Eleven impenetrable particles of unequal masses

Point particles of masses 1, 1, 1, 4, 4, 4, 1, 2, 2, 4 and 4 keep that order in a hard box of length 1. H = −Σ(1/mᵢ)∂ᵢ², and ψ vanishes at every contact, so this is a billiard in an 11-simplex. Bound its ground energy E, in units of π².

Bounds are rounded outwards (lower ones down, upper ones up). Percentages come from the printed bounds.

Equal masses m are free fermions with E = 506/m, and adding mass lowers E, so 253/2 ≤ E ≤ 506.

Let s₀, …, s₁₁ be the gaps. Their product φ is positive, and its local energy Hφ/φ, whose minimum is a lower bound (Barta), is 2/(s₀s₁) + 2/(s₁s₂) + 2/(s₂s₃) + 1/(2s₃s₄) + 1/(2s₄s₅) + 1/(2s₅s₆) + 2/(s₆s₇) + 1/(s₇s₈) + 1/(s₈s₉) + 1/(2s₉s₁₀) + 1/(2s₁₀s₁₁). Apply AM–GM with the weights (8, 5, 7, 3, 4, 3, 7, 4, 5, 3, 5)/54. The resulting monomial is least at s = (8, 13, 12, 10, 7, 7, 10, 11, 9, 8, 8, 5)/108, so π²E ≥ 8×54³/(5¹⁰·7²⁸·8³⁶·9⁹·10²⁵·11¹¹·12²¹·13¹³·16⁴·20⁵)^(1/54), or E ≥ 160.1.

Dropping the kinetic energy of every (k + 1)-th particle turns it into a wall that may stand anywhere. A block between walls costs e/length², and by Hölder the blocks together cost at least (Σ∛e)³. Unequal blocks are triangles and tetrahedra, certified by finite elements. Their e and all cube roots are rounded down.

k | frozen particles | blocks' masses and e | cost
1 | 1, 3, 5, 7, 9, 11 | (1) 1; (4) 1/4; (4) 1/4; (2) 1/2; (4) 1/4 | (1 + 0.629 + 0.629 + 0.793 + 0.629)³ ≥ 49.83
1 | 2, 4, 6, 8, 10 | (1) 1; (1) 1; (4) 1/4; (1) 1; (2) 1/2; (4) 1/4 | (1 + 1 + 0.629 + 1 + 0.793 + 0.629)³ ≥ 128.8
2 | 1, 4, 7, 10 | (1, 1) 5; (4, 4) 5/4; (2, 2) 5/2; (4) 1/4 | (1.709 + 1.077 + 1.357 + 0.629)³ ≥ 108.6
2 | 2, 5, 8, 11 | (1) 1; (1, 4) 2.812; (4, 1) 2.812; (2, 4) 1.821 | (1 + 1.411 + 1.411 + 1.221)³ ≥ 128.2
2 | 3, 6, 9 | (1, 1) 5; (4, 4) 5/4; (1, 2) 3.643; (4, 4) 5/4 | (1.709 + 1.077 + 1.538 + 1.077)³ ≥ 157.5
3 | 1, 5, 9 | (1, 1, 4) 9.474; (4, 1, 2) 7.369; (4, 4) 5/4 | (2.115 + 1.945 + 1.077)³ ≥ 135.5
3 | 2, 6, 10 | (1) 1; (1, 4, 4) 6.327; (1, 2, 2) 9.163; (4) 1/4 | (1 + 1.849 + 2.092 + 0.629)³ ≥ 172.8
3 | 3, 7, 11 | (1, 1) 5; (4, 4, 4) 7/2; (2, 2, 4) 5.629 | (1.709 + 1.518 + 1.778)³ ≥ 125.3
3 | 4, 8 | (1, 1, 1) 14; (4, 4, 1) 6.327; (2, 4, 4) 4.581 | (2.410 + 1.849 + 1.660)³ ≥ 207.3

Each particle moves in k of its k + 1 rows, so E ≥ 49.83 + 128.8 ≥ 178.6, E ≥ (108.6 + 128.2 + 157.5)/2 ≥ 197.1 and E ≥ (135.5 + 172.8 + 125.3 + 207.3)/3 ≥ 213.6. From above, try Πsᵃ, with a power a for each gap.

gap | adjacent Σ1/m | a | Σ(1/m)/(2a − 1) | mean s
s₀ | 1 | 3/2 | 1/2 | 4/49 = 0.082
s₁ | 1 + 1 = 2 | 2 | 2/3 | 5/49 = 0.102
s₂ | 1 + 1 = 2 | 2 | 2/3 | 5/49 = 0.102
s₃ | 1 + 1/4 = 5/4 | 7/4 | 1/2 | 4.5/49 = 0.092
s₄ | 1/4 + 1/4 = 1/2 | 5/4 | 1/3 | 3.5/49 = 0.071
s₅ | 1/4 + 1/4 = 1/2 | 5/4 | 1/3 | 3.5/49 = 0.071
s₆ | 1/4 + 1 = 5/4 | 7/4 | 1/2 | 4.5/49 = 0.092
s₇ | 1 + 1/2 = 3/2 | 7/4 | 3/5 | 4.5/49 = 0.092
s₈ | 1/2 + 1/2 = 1 | 3/2 | 1/2 | 4/49 = 0.082
s₉ | 1/2 + 1/4 = 3/4 | 3/2 | 3/8 | 4/49 = 0.082
s₁₀ | 1/4 + 1/4 = 1/2 | 5/4 | 1/3 | 3.5/49 = 0.071
s₁₁ | 1/4 | 1 | 1/4 | 3/49 = 0.061

With Σ(2a + 1) = 49 and the fourth column's sum, Dirichlet's integral gives π²E ≤ 48×47×(667/120)/4. A polynomial factor improves on it:

degree | terms | E ≤ | excess over 213.6 | time
0 | 1 | 317.7 | 49% | 9 ms
1 | 12 | 313.8 | 47% | 10 ms
2 | 78 | 291.3 | 36% | 20 ms
3 | 364 | 284.0 | 33% | 0.4 s

So 213.6 ≤ E ≤ 284.0, where the lower bound is that of k = 3. The last trial state has the mean gaps (0.085, 0.108, 0.108, 0.093, 0.068, 0.068, 0.091, 0.096, 0.084, 0.077, 0.067, 0.055).